Dicke model of 50 + 20 qubits with a diamagnetic term

Qubits with Pauli matrices X, Y, Z form groups of N = 50 and 20, and Σₛ sums over group s. They couple to an untruncated mode through q = a + a† and yₛ = ΣₛXᵢ/√Nₛ. In units of a's quantum,
H = a†a + 0.25Σ₁Zᵢ + 0.5Σ₂Zᵢ + 0.1q² + 0.3qy₁ + 0.25qy₂.
Enclose the ground energy E over all spin sectors, and ⟨q²⟩.

Bounds and percentage ranges are rounded outwards (lower ends down, upper ends up), and product states' energies are rounded up. Gaps and percentage errors come from the printed numbers.

With |A|² = A†A, a†a = |a − a†|²/4 + q²/4 − 1/2, so the commuting coordinates x = (q, y₁, y₂) have the potential xᵀKx/4, with K = [1.4, 0.6, 0.5; 0.6, 0, 0; 0.5, 0, 0]. The qubits' splittings are Δ = 0.5, 1. If each group were an oscillator (Holstein–Primakoff), the squared frequencies would be the eigenvalues of diag(1, 0.5, 1)(K + diag(0, 0.5, 1)), so z³ − 2.65z² + 1.57z − 0.1075 = 0 and z ≈ 0.0786, 0.752, 1.82. The unrounded roots estimate E as (Σ√z − 2.5)/2 − 22.5 ≈ −22.50184. A product state with ⟨X⟩ = 0, 0, and each mode in its best Gaussian state, gives E ≤ −22.40839. Ritz's method on 7936 permutation-symmetric states about it gives E ≤ −22.50096, a gain of C ≈ 0.0926.

From below, subtract |A|²/4 for one operator A on each mode and each qubit, as if the ground state were a Gaussian in x.
For a: A = (a − a†) + 1.122q + 0.404y₁ + 0.246y₂. Its commutator leaves (1.122 − 1)/2 = 0.061.
For a qubit of group 1: A = −icY + 0.712(X − y₁/√50) + (0.283q + 0.581y₁ − 0.051y₂)/√50. Its own X has the weight 0.712 + (0.581 − 0.712)/50 = 0.70938, so c = 0.5/0.70938 ≈ 0.7048408 makes the commutator supply 0.25Z. In the sum over the group, Σ(X − y/√N)² = N − y² and its cross terms cancel, so the group costs 50(c² + 0.712²)/4 ≤ 12.54681.
For a qubit of group 2: A = −icY + 1.004(X − y₂/√20) + (0.245q − 0.072y₁ + 0.971y₂)/√20. Its own X has the weight 1.004 + (0.971 − 1.004)/20 = 1.00235, so c = 1/1.00235 ≈ 0.997656, and the cost is 20(c² + 1.004²)/4 ≤ 10.01667.
Let W's rows be the linear forms in x that end each A. What is left of K is
K + diag(0, 0.712², 1.004²) − WᵀW = [0.001002, −0.000071, 0.000526; −0.000071, 0.000983, 0.000159; 0.000526, 0.000159, 0.002058].
That is positive semidefinite, with the nonzero pivots 0.0010, 9.8e-4, 0.0017, so E ≥ 0.061 − 12.54681 − 10.01667 = −22.50248.

With more digits, and with parts of W left out:
restriction | lower bound | gap/C | time
no x in the mode's A (adiabatic) | −23.001 | 5.4 | 10 ms
W diagonal | −23.126 | 6.7 | 10 ms
no q in the qubits' A | −22.546 | 0.49 | 10 ms
no y in the mode's A | −22.669 | 1.8 | 20 ms
no restriction | −22.50120 | 0.0026 | 20 ms
The oscillator estimate is too low by 0.69% to 0.96% of C.

Re-optimized squares give H + 0.01q² ≥ −22.48954 and H − 0.01q² ≥ −22.51328. Subtracting E ≤ −22.50096 and dividing shows 1.142 ≤ ⟨q²⟩ ≤ 1.232 in the ground state, where a's vacuum has 1.

With one thing changed, and C taken afresh in each row:
change | product state's ⟨X⟩ | its energy | oscillator estimate | E | gap/C
mode–qubit couplings × 0.25 | 0, 0 | −22.4083920 | −22.4127858 | [−22.4127856, −22.4127850] | 1.4e-4
× 0.5 | 0, 0 | −22.4083920 | −22.4267238 | [−22.4267118, −22.4267086] | 1.7e-4
× 0.75 | 0, 0 | −22.408392 | −22.453176 | [−22.453084, −22.453060] | 5.4e-4
× 1.5 | 0.798, 0.657 | −24.449 | unstable | [−24.614, −24.519] | 1.4
× 2 | 0.946, 0.886 | −34.266 | unstable | [−34.370, −34.293] | 2.9
each N × 4 | 0, 0 | −89.908392 | −90.001843 | [−90.001679, −90.001615] | 6.9e-4
each N × 20 | 0, 0 | −449.908392 | −450.001843 | [−450.001811, −450.001796] | 1.6e-4